Building the Kantorovich potential of three electrons on 8 sites of a triangular lattice

A finite lattice model has three electrons, at most one per site. Along two unit vectors at 60°, the sites are A (3,0), B (3,1), C (0,2), D (1,2), E (2,2), F (3,2), G (1,3), H (2,3):

      A
       B
  C D E F
     G H

The screened pair energy 100 exp(−r/5)/r is rounded to w = 82, 41, 34, 22, 18 at squared distances r² = 1, 3, 4, 7, 9. The mean occupations are ρ = A 0.5, B 0.6, C 0.1, D 0.2, E 0.3, F 0.7, G 0.2, H 0.4. A plan is a mixture of configurations (lists of occupied sites) with these means, and V is the least mean repulsion of any plan. No quantum state with these occupations has less.

The pair energies are
   B  C  D  E  F  G  H
A 82 22 34 41 34 22 22
B    22 41 82 82 34 41
C       82 34 18 41 22
D          82 34 82 41
E             82 82 82
F                41 82
G                   82

Given any potential u on the sites, call a configuration's repulsion minus its sum of u its net energy. If c is the lowest of the 56 net energies, averaging gives V ≥ c + Σ u_i ρ_i. Start from the Hartree potential Σ_{j≠i} w_ij ρ_j, rounded: u = A 108, B 157, C 80, D 131, E 196, F 140, G 138, H 144. The lowest is BDH, with c = 123 − 157 − 131 − 144 = −309, so V ≥ −309 + 424.4 = 115.4.

If every lowest configuration has at most k electrons in a set S, but ρ(S) > k, raising u on S by δ gains δ(ρ(S) − k), until a fuller configuration ties. Each step scans many sets for an S with a large gain. It lists the configurations that are lowest, then one that ties with them soonest and its present net energy.
1. S = ABF has ρ = 1.8 but gets 1 from BDH. AFG has 2 there, at 97 − 108 − 140 − 138 = −289, so δ = 20. Now u = (128, 177, 80, 131, 196, 160, 138, 144), c = −329, V ≥ 131.4.
2. S = ABFH has ρ = 2.2 but gets 2 from AFG, BDH. ABH has 3 there, at 145 − 128 − 177 − 144 = −304, so δ = 25. Now u = (153, 202, 80, 131, 196, 185, 138, 169), c = −379, V ≥ 136.4.
3. S = BCF has ρ = 1.4 but gets 1 from ABH, AFG, BDH. BFG has 2 there, at 157 − 202 − 185 − 138 = −368, so δ = 11. Now u = (153, 213, 91, 131, 196, 196, 138, 169), c = −390, V ≥ 140.8.
4. S = FH has ρ = 1.1 but gets 1 from ABH, AFG, BDH, BFG. AFH has 2 there, at 138 − 153 − 196 − 169 = −380, so δ = 10. Now u = (153, 213, 91, 131, 196, 206, 138, 179), c = −400, V ≥ 141.8.
5. S = CE has ρ = 0.4 but gets none from ABH, AFG, AFH, BDH, BFG. AEF has 1 there, at 157 − 153 − 196 − 206 = −398, so δ = 2. Now u = (153, 213, 93, 131, 198, 206, 138, 179), c = −400, V ≥ 142.6.
6. S = ABCDF has ρ = 2.1 but gets 2 from ABH, AEF, AFG, AFH, BCH, BDH, BFG. BDF has 3 there, at 157 − 213 − 131 − 206 = −393, so δ = 7. Now u = (160, 220, 100, 138, 198, 213, 138, 179), c = −414, V ≥ 143.3.

The lowest configurations can now be mixed into ρ, and such a plan attains the bound:
probability | configuration | repulsion | sum of u
0.3 | AEF | 41 + 34 + 82 = 157 | 571
0.2 | BFG | 82 + 34 + 41 = 157 | 571
0.1 | ABH | 82 + 22 + 41 = 145 | 559
0.1 | AFH | 34 + 22 + 82 = 138 | 552
0.1 | BCH | 22 + 41 + 22 = 85 | 499
0.1 | BDF | 41 + 82 + 34 = 157 | 571
0.1 | BDH | 41 + 41 + 41 = 123 | 537
Hence V = 0.3·157 + 0.2·157 + 0.1·145 + 0.1·138 + 0.1·85 + 0.1·157 + 0.1·123 = 143.3, which is 68.91 below the mean field, Σ_{i<j} w_ij ρ_i ρ_j = 212.21. Relative to that 68.91, the gap was 40% initially, 17% after step 1, 3.6% after step 3 and 1.0% after step 5.

A state with this density exceeds V by its mean net energy above c. The next configurations are BCF (3 above), ADF (5 above), BFH (7 above), ACF (15 above), ABF (19 above) and AEH (22 above), which ties with one other. So any state with this density, quantum or classical, whose repulsion is at most 143.6 has at least 90% of its probability on the eight lowest ones.